A moment hierarchy for spins 2 on a truncated icosahedron

All 60 sites have spin s = 2. H = Σ J Sᵢ·Sⱼ over 90 bonds:
J = 1 on the path 1–2–…–60, 1–9, 1–16, 2–7, 3–18, 4–20, 5–23, 6–25, 8–27, 10–14, 11–28, 12–46, 13–43, 15–41, 17–40, 19–38, 21–36, 22–34, 24–32, 26–30, 29–47, 31–49, 33–50, 35–52, 37–54, 39–55, 42–56, 44–57, 45–60, 48–60, 51–59, 53–58
It has 8.7×10⁴¹ states and 120 site symmetries. Enclose its ground-state energy E₀.

Bounds are rounded outwards (lower ones down, upper ones up), and μ is rounded up. Gaps and percentages come from the printed bounds.

Luttinger–Tisza. The matrix J has det(x − J) = (x + 2)⁴(x − 1)⁹(x − 3)(x² + x − 4)⁴(x² − x − 3)⁵(x² + x − 1)⁵(x² + 3x + 1)³(x⁴ − 3x³ − 2x² + 7x + 1)³. Its lowest eigenvalue is about −2.6180 (3-fold), so J + μ ⪰ 0 for μ = 2.619. Then H + ½Σ μSᵢ² is a sum of squares, and E₀ ≥ −½Σ μ s(s+1) = −½(60×2.619×6) ≥ −471.42. With s² instead, unentangled states have ⟨H⟩ ≥ −314.28.

Or split H into solvable pieces and their symmetry images, and add up the minima. S(A) sums the spins on the sites A:
  0.5 S₁·S(2,9,16) ≥ −0.5×2×(6 + 1) = −7 [60 images]
Pairs in several pieces get their full J: 2×0.5 = 1 on 1–2, 1–16 (and pairs equivalent by symmetry). So E₀ ≥ −60×7 = −420. Luttinger–Tisza's optimum would make 0.5 S₁·S(2,9,16) ≈ −7.85, below its minimum.

Matrix-product states of spin 0 keeping 10, 30, 100 and 300 multiplets (630 s) certify E₀ ≤ −316.13, −334.31, −343.70 and −348.94. From below, minimize ⟨H⟩ over moments that obey ⟨O†O⟩ ≥ 0 for O in a growing span of operators, and two commutator conditions that any ground state meets. Quadratics are Sᵢ·Sⱼ, Sᵢ×Sⱼ and the symmetric traceless tensors SᵢᵃSⱼᵇ (also with i = j). Gaps are relative to the best trial energy, −348.94:
  the identity and the 60 spins, which is Luttinger–Tisza with the best μ (23 moments, <0.1 s): E₀ ≥ −471.25, gap 35%
  + quadratics on the 90 bonds (230 moments, 0.4 s): E₀ ≥ −368.70, gap 5.7%
  + quadratics on 270 pairs within distance 2 (1126 moments, 9 s): E₀ ≥ −366.91, gap 5.1%
  + ⟨[H, Sᵢ·Sⱼ×Sₖ]⟩ = 0 on connected sites (1126 moments, 7 s): E₀ ≥ −366.90, gap 5.1%
  + ⟨[O†, [H, O]]⟩ ≥ 0 on bonds (1126 moments, 7 s): no gain at this precision
  + Sᵢ(Sⱼ·Sₖ) and Sᵢ·Sⱼ×Sₖ on connected sites (4335 moments, 75 s): E₀ ≥ −362.38, gap 3.9%
So −6.040 ≤ E₀/60 ≤ −5.815. Entanglement gains at least −314.28 + 348.94 = 34.66, and the enclosure's width, 13.44, is 39% of that.

The quadratics gain 104.34 in reaching −366.91. That bound falls to −375.73 (8% of the gain lost) without Sᵢ·Sⱼ, falls to −447.28 (77% of the gain lost) without Sᵢ×Sⱼ and barely changes without the tensors.

Uncertified mean ⟨Sᵢ·Sⱼ⟩ in the last relaxation (trial state in brackets), for 870 of the 1770 pairs:
  distance 1: −3.74 (−3.62) on 60 pairs like 1–2, −4.60 (−4.40) on 30 pairs like 1–16
  distance 2: 2.97 (2.84) on 120 pairs like 1–3, 1.19 (1.13) on 60 pairs like 1–7
  distance 3: −1.77 (−1.59) on 60 pairs like 1–4, −1.10 (−1.02) on 120 pairs like 1–6, −2.89 (−2.72) on 60 pairs like 1–14
  distance 4: 1.66 (1.40) on 120 pairs like 1–5
  distance 5: −0.05 (−0.09) on 120 pairs like 1–21
  distance 6: 1.44 (0.93) on 120 pairs like 1–22
The pieces' gap of 20% arises as the trial state's unrounded correlations give 0.5 S₁·S(2,9,16) ≈ −5.8 against −7.

With ⟨H⟩ at most the trial energy, quadratics and commutators certify that in any ground state ⟨Sᵢ·Sⱼ⟩, averaged over the 60 pairs like 1–2, is in [−4.04, −3.27], out of [−6, 4]. Likewise S(S+1) ≤ 446, so the total spin is at most 20.